Barta bounds for the 4fδ level of PO²²⁺ at R = 0.3

An electron in ℝ³ has H = −½Δ − 15/r_A − 8/r_B in atomic units, with A and B fixed 0.3 apart. With ξ = (r_A+r_B)/0.3 and η = (r_B−r_A)/0.3, 4fδ is ρ²e^(2iφ)f(ξ)g(η), in cylindrical ρ and φ, where f has no node and g has one node. We enclose its energy E without any integral.

Bounds are rounded outwards (lower ones down, upper ones up). Gaps come from the printed bounds.

For E = −(200/9)p², 2r_Ar_B(H−E) acts on fg as the sum of
X = −(ξ²−1)∂² − 6ξ∂ + p²(ξ²−1) − 6.9ξ and Y = −(1−η²)∂² + 6η∂ + p²(1−η²) − 2.1η.
X's lowest eigenvalue α and Y's second β grow with p and cancel at 4fδ, so α + β ≥ 0 at some p proves E ≥ −(200/9)p². Barta's inequality, applied between the nodes, keeps them within the ranges of Xf/f and Yg/g for trial functions with the right numbers of nodes. These ratios have poles unless Xf and Yg vanish at the nodes.

From below, take p = 0.865, t = (ξ−1)/(ξ+1) in [0,1), and f = (ξ+1)^(0.99) e^(−0.865ξ)h(t). Then Xf/f has the term (1.73×3.99 − 6.9)ξ ≥ 0.0027, and the rest is −4.6827 − 2.9601t − [t(1−t)²h″ + (3 − 3.48t − 2.98t²)h′]/h. Put h = exp(∫v dt) with v = 0.41. That makes the rest
−5.9127 − 1.7014t + 1.558t² − 0.1681t³,
whose turning and end values are −5.9127 at t = 0, −6.4090 at 0.61 and −6.2242 at 1. Adding the ξ term's 0.0027, α ≥ −6.407.
Put g = (η−0.09)exp(∫v dη) with v = ℓ + (η−0.09)(0.08), where ℓ ≈ 0.2722 has the least degree that makes Yg vanish at 0.09. Then Yg/g = 0.7482 − 2.1η − 0.7482η² − (1−η²)(0.1502 + 0.0424η + 0.0064η²) + 6η(0.2650 + 0.08η) − (−5.8890 − 0.5444η − 0.16η²), the last bracket coming from differentiating the factor (η−0.09). That is
6.4870 − 0.0080η + 0.0356η² + 0.0424η³ + 0.0064η⁴,
whose turning and end values are 6.4946 at η = −1, 6.4971 at −0.76, 6.4866 at 0.10 and 6.5634 at 1. So β ≥ 6.486, α + β ≥ 0.079, and E ≥ −(200/9)(0.865)² ≥ −16.63. Here and below, coefficients are shown rounded, but each step and value uses the exact ones.

From above, take p = 0.845, and f = (ξ+1)^(1.08) e^(−0.845ξ)h(t). Then Xf/f has the term (1.69×4.08 − 6.9)ξ ≤ −0.0048, and the rest is −5.065 − 3.326t − [t(1−t)²h″ + (3 − 3.22t − 3.16t²)h′]/h. Put h = exp(∫v dt) with v = 0.52. That makes the rest
−6.625 − 1.922t + 2.184t² − 0.270t³,
whose turning and end values are −6.625 at t = 0, −7.075 at 0.48 and −6.634 at 1. Adding the ξ term's −0.0048, α ≤ −6.63.
Put g = (η−0.09)exp(∫v dη) with v = ℓ + (η−0.09)(0.07), where ℓ ≈ 0.272 has the least degree that makes Yg vanish at 0.09. Then Yg/g = 0.714 − 2.1η − 0.714η² − (1−η²)(0.141 + 0.037η + 0.005η²) + 6η(0.266 + 0.07η) − (−5.909 − 0.544η − 0.14η²)
= 6.482 + 0.003η − 0.018η² + 0.037η³ + 0.005η⁴,
whose turning and end values are 6.429 at η = −1, 6.482 at 0.11, 6.482 at 0.20 and 6.509 at 1. So β ≤ 6.51, α + β ≤ −0.12, and E ≤ −(200/9)(0.845)² ≤ −15.86.

At p = 0.865, α's floor −6.407 becomes −7.65 without the coefficient 0.41. At p = 0.865, β's floor 6.486 becomes 5.33 with the node 0.09 at 0.04, 5.33 with the node 0.09 at 0.14 and 5.97 without the coefficient 0.08. Without (ξ+1)^(0.99), Xf/f would fall like −1.71ξ and give no bound.

Tuning p, the nodes and the polynomials in the two exponents, of the listed degrees in t and η, gives these bounds on E. It starts from a fit to the finite-difference results below. The slack is how far the floors lie under α and β at the true p.
degrees | lower | upper | gap/(−E) | slack under α, β | time
0, 1 | −18.4 | −13.3 | 31% | 1, 0.5 | 20 ms
0, 2 | −17.9 | −13.6 | 26% | 1, 0.009 | 40 ms
1, 3 | −16.52 | −16.06 | 2.8% | 0.02, 0.0001 | 60 ms
1, 4 | −16.52 | −16.06 | 2.8% | 0.02, 3×10⁻⁵ | 70 ms
2, 5 | −16.493 | −16.482 | 0.067% | 0.003, <10⁻⁶ | 70 ms
3, 7 | −16.4894 | −16.4881 | 0.0079% | 0.0001, <10⁻⁶ | 80 ms
4, 9 | −16.489254 | −16.489197 | 0.00035% | 2×10⁻⁵, <10⁻⁶ | 0.1 s

Finite differences, uncertified, give E ≈ −16.4892 and α = −β ≈ −6.497, with g vanishing at η ≈ 0.089.